Order of two Bloch levels at Γ in a body-centred cubic lattice with space group Ia3̄d

A particle in the infinite continuum has H = −∇² + V, with

V = 0.6 C₁ + 0.8 C₂
C₁ = cos(2x + 2y) + cos(2x − 2y) + cyclic
C₂ = sin 3x sin 2y cos z − cos 3x sin y sin 2z + cyclic

Lengths are in units of a/2π and energies of (2πħ/a)²/2m, for a cube of side a. Reciprocal vectors G = (h, j, l) have integer entries with h + j + l even, and |G|² = h² + j² + l².

At Bloch vector k = (0, 0, 0), sector A is even under (x, y, z) → (−x, y, z + π), and odd under (x + π, −y, z) and (x + π/2, z + π/2, y + π/2). Sector B is even under (x + π, −y, z) and (−x + π/2, z + π/2, −y + 3π/2), and odd under (x + π/2, z + π/2, y + π/2). Bound their lowest levels, E_A and E_B, and Δ = E_B − E_A. “+ cyclic” adds the two images, under x → y → z → x, of all the terms before it in its sum.

Bounds are rounded outwards (lower ones down, upper ones up), and each term in a sum's upper bound is rounded up. Percentages, and bounds on Δ for this V, come from the printed numbers.

Term by term V ≥ −(0.6×6 + 0.8×6) = −8.4, and subdividing the cell proves V ≥ v = −2.81.

Sector A has symmetrized waves of kinetic energy 2, 6, 10, …, of which 14 are needed.

function | kinetic energy t | mean square
f₁ = cos x cos y − sin x sin z | 2 | 1/2
f₂ = sin x cos 2y sin z + cos x cos y cos 2z | 6 | 1/4
f₃ = cos 3x cos y + sin 3x sin z | 10 | 1/2
f₄ = cos x cos 3y + sin x sin 3z | 10 | 1/2
f₅ = sin 3x cos 2y sin z − cos 3x cos y cos 2z | 14 | 1/4
f₆ = cos x cos 3y cos 2z − sin x cos 2y sin 3z | 14 | 1/4
f₇ = sin 4x sin y cos z | 18 | 1/8
f₈ = cos 3x cos 3y − sin 3x sin 3z | 18 | 1/2
f₉ = sin x cos 4y sin z − cos x cos y cos 4z | 18 | 1/4
f₁₀ = sin 4y sin 2z + sin 2y sin 4z | 20 | 1/2
f₁₁ = cos 3x cos 3y cos 2z + sin 3x cos 2y sin 3z | 22 | 1/4
f₁₂ = cos 2x sin 4y sin 2z − cos 2x sin 2y sin 4z | 24 | 1/4
f₁₃ = sin 4x sin 3y cos z − sin 4x sin y cos 3z | 26 | 1/4
f₁₄ = sin 3x cos 4y sin z + cos 3x cos y cos 4z | 26 | 1/4

C₁f₁ = (1/2) f₁ + 2 f₂ + (1/2) f₃ + (1/2) f₄ − f₅ + f₆ + (1/2) f₈
C₂f₁ = −(1/4) f₂ + (1/4) f₄ − (1/4) f₅ − (1/4) f₆ + (1/2) f₇ − (1/4) f₈ − (1/4) f₉ + (1/4) f₁₀ + (1/4) f₁₁ + (1/4) f₁₂ + (1/4) f₁₃ − (1/4) f₁₄
Vf₁ = 0.3 f₁ + f₂ + 0.3 f₃ + 0.5 f₄ − 0.8 f₅ + 0.4 f₆ + 0.4 f₇ + 0.1 f₈ − 0.2 f₉ + 0.2 f₁₀ + 0.2 f₁₁ + 0.2 f₁₂ + 0.2 f₁₃ − 0.2 f₁₄

So f₁ has energy θ = 2 + 0.3 = 2.3, and squared couplings (after normalization) w₂ = 1²/2 = 0.5, w₃ = 0.3² = 0.09, w₄ = 0.5² = 0.25, w₅ = 0.8²/2 = 0.32, w₆ = 0.4²/2 = 0.08, w₇ = 0.4²/4 = 0.04, w₈ = 0.1² = 0.01, w₉ = 0.2²/2 = 0.02, w₁₀ = 0.2² = 0.04, w₁₁ = 0.2²/2 = 0.02, w₁₂ = 0.2²/2 = 0.02, w₁₃ = 0.2²/2 = 0.02 and w₁₄ = 0.2²/2 = 0.02. W = V − v is nonnegative with mean 3.11 in f₁, so Cauchy–Schwarz gives W ≥ |Wf₁⟩⟨Wf₁|/⟨f₁, Wf₁⟩ (Aronszajn). This rank-one term lifts the lowest level of −∇² + v from −0.81 to at least E, for any E between that and the next level, 3.19, at which Σ w/(t + v − E) ≤ 3.11²/(E + 0.81) − 3.11. At E = 1.86 the left side is 0.5/1.33 + 0.34/5.33 + 0.4/9.33 + 0.07/13.33 + 0.04/15.33 + 0.02/17.33 + 0.02/19.33 + 0.04/21.33 ≤ 0.376 + 0.064 + 0.043 + 0.006 + 0.003 + 0.002 + 0.002 + 0.002 = 0.498 and the right is at least 0.512, so E_A ≥ 1.86. V averages 0.5 in f₂, so f₁ + u f₂ has energy (2.3 + u + 3.25 u²)/(1 + 0.5 u²), and u = −0.23 gives E_A ≤ 2.19.

Sector B starts at t = 2, 4, 6, …, of which 14 are needed.

function | t | mean square
g₁ = cos y sin z | 2 | 1/4
g₂ = cos x sin 2y cos z + sin x sin y sin 2z | 6 | 1/4
g₃ = sin 2x cos 2y − sin 2x cos 2z | 8 | 1/2
g₄ = cos 3y sin z − cos y sin 3z | 10 | 1/2
g₅ = sin 2x cos 2y cos 2z | 12 | 1/8
g₆ = cos 3x sin 2y cos z − sin 3x sin y sin 2z | 14 | 1/4
g₇ = cos 2x cos 3y sin z + cos 2x cos y sin 3z | 14 | 1/4
g₈ = sin x sin 3y sin 2z − cos x sin 2y cos 3z | 14 | 1/4
g₉ = cos x sin 4y cos z − sin x sin y sin 4z | 18 | 1/4
g₁₀ = cos 3y sin 3z | 18 | 1/4
g₁₁ = sin 2x cos 4y + sin 2x cos 4z | 20 | 1/2
g₁₂ = sin 3x sin 3y sin 2z + cos 3x sin 2y cos 3z | 22 | 1/4
g₁₃ = sin 2x cos 4y cos 2z − sin 2x cos 2y cos 4z | 24 | 1/4
g₁₄ = cos x sin 4y cos 3z + sin x sin 3y sin 4z | 26 | 1/4

C₁g₁ = −(1/2) g₁ − (1/2) g₄ + g₇ + (1/2) g₁₀
C₂g₁ = (1/4) g₂ − (1/4) g₃ + (1/2) g₅ − (1/4) g₆ + (1/4) g₈ + (1/4) g₉ − (1/4) g₁₁ + (1/4) g₁₂ + (1/4) g₁₃ − (1/4) g₁₄
Vg₁ = −0.3 g₁ + 0.2 g₂ − 0.2 g₃ − 0.3 g₄ + 0.4 g₅ − 0.2 g₆ + 0.6 g₇ + 0.2 g₈ + 0.2 g₉ + 0.3 g₁₀ − 0.2 g₁₁ + 0.2 g₁₂ + 0.2 g₁₃ − 0.2 g₁₄

Here θ = 2 − 0.3 = 1.7, and w₂ = 0.2² = 0.04, w₃ = 0.2²×2 = 0.08, w₄ = 0.3²×2 = 0.18, w₅ = 0.4²/2 = 0.08, w₆ = 0.2² = 0.04, w₇ = 0.6² = 0.36, w₈ = 0.2² = 0.04, w₉ = 0.2² = 0.04, w₁₀ = 0.3² = 0.09, w₁₁ = 0.2²×2 = 0.08, w₁₂ = 0.2² = 0.04, w₁₃ = 0.2² = 0.04 and w₁₄ = 0.2² = 0.04. Now W has mean 2.51, and E = 1.18 lies between −0.81 and 1.19. The sum is 0.04/2.01 + 0.08/4.01 + 0.18/6.01 + 0.08/8.01 + 0.44/10.01 + 0.13/14.01 + 0.08/16.01 + 0.04/18.01 + 0.04/20.01 + 0.04/22.01 ≤ 0.020 + 0.020 + 0.030 + 0.010 + 0.044 + 0.010 + 0.005 + 0.003 + 0.002 + 0.002 = 0.146, against 2.51²/1.99 − 2.51 ≥ 0.655, so E_B ≥ 1.18. V averages 0.3 in g₇, so g₁ + u g₇ has energy (1.7 + 1.2 u + 14.3 u²)/(1 + u²), and u = −0.048 gives E_B ≤ 1.68.

So far −1.01 ≤ Δ ≤ −0.18, which already puts B lower. Now let P project on a sector's n functions of least kinetic energy, listed above or not. Ritz's upper bound ignores the rest. Schur's lower bound keeps the couplings to them, but lowers V to −2.81 among them. Aronszajn's lowers W = V + 2.81 ≥ 0 to WP(PWP)⁻¹PW, and also bounds the second level, which Temple's inequality needs.

sector | n | Ritz (upper) | Schur | Aronszajn | Temple | (upper − best lower)/splitting | time
A | 1 | 2.30 | 1.81 | 1.87 | 1.23 | 82% | 4 ms
A | 4 | 2.156 | 2.109 | 2.110 | 2.038 | 8.8% | 5 ms
A | 11 | 2.1257 | 2.1184 | 2.1185 | 2.0936 | 1.4% | 6 ms
A | 26 | 2.119477 | 2.119388 | 2.119388 | 2.118743 | 0.017% | 8 ms
A | 58 | 2.1193964 | 2.1193950 | 2.1193950 | 2.1193783 | 0.00027% | 16 ms
B | 1 | 1.70 | 1.18 | 1.18 | no bound | 99% | 4 ms
B | 3 | 1.70 | 1.56 | 1.56 | 1.17 | 27% | 4 ms
B | 9 | 1.614 | 1.591 | 1.592 | 1.458 | 4.2% | 5 ms
B | 20 | 1.59510 | 1.59479 | 1.59479 | 1.59085 | 0.059% | 7 ms
B | 44 | 1.594844 | 1.594819 | 1.594819 | 1.594307 | 0.0048% | 11 ms
B | 99 | 1.59482049 | 1.59482045 | 1.59482045 | 1.59481945 | 7.6×10⁻⁶% | 28 ms

Hence −0.52457595 ≤ Δ ≤ −0.52457451, and B is lower. Among all the levels at this k (uncertified), E_A is shared by bands 11 to 13 and E_B is shared by bands 3 to 5.

First-order perturbation theory gives Δ = −0.6. Second order gives 2.3 − 0.5/4 − 0.34/8 − 0.4/12 − 0.07/16 − 0.04/18 − 0.02/20 − 0.02/22 − 0.04/24 ≈ 2.08899 for A, which is provably too low, by about 5.8% of |Δ|. For B it gives 1.7 − 0.04/4 − 0.08/6 − 0.18/8 − 0.08/10 − 0.44/12 − 0.13/16 − 0.08/18 − 0.04/20 − 0.04/22 − 0.04/24 ≈ 1.59145, which is provably too low, by about 0.64% of |Δ|.

By Hellmann–Feynman, ⟨C⟩ is a level's slope in that term's amplitude. The means in the converged states are uncertified, and the last column is proved.

term | mean in f₁ | in state A | in g₁ | in state B | Δ without the term
C₁ | 1/2 | −0.05 | −1/2 | −0.68 | [−0.0248, −0.0247]
C₂ | 0 | −0.002 | 0 | −0.13 | [−0.444, −0.443]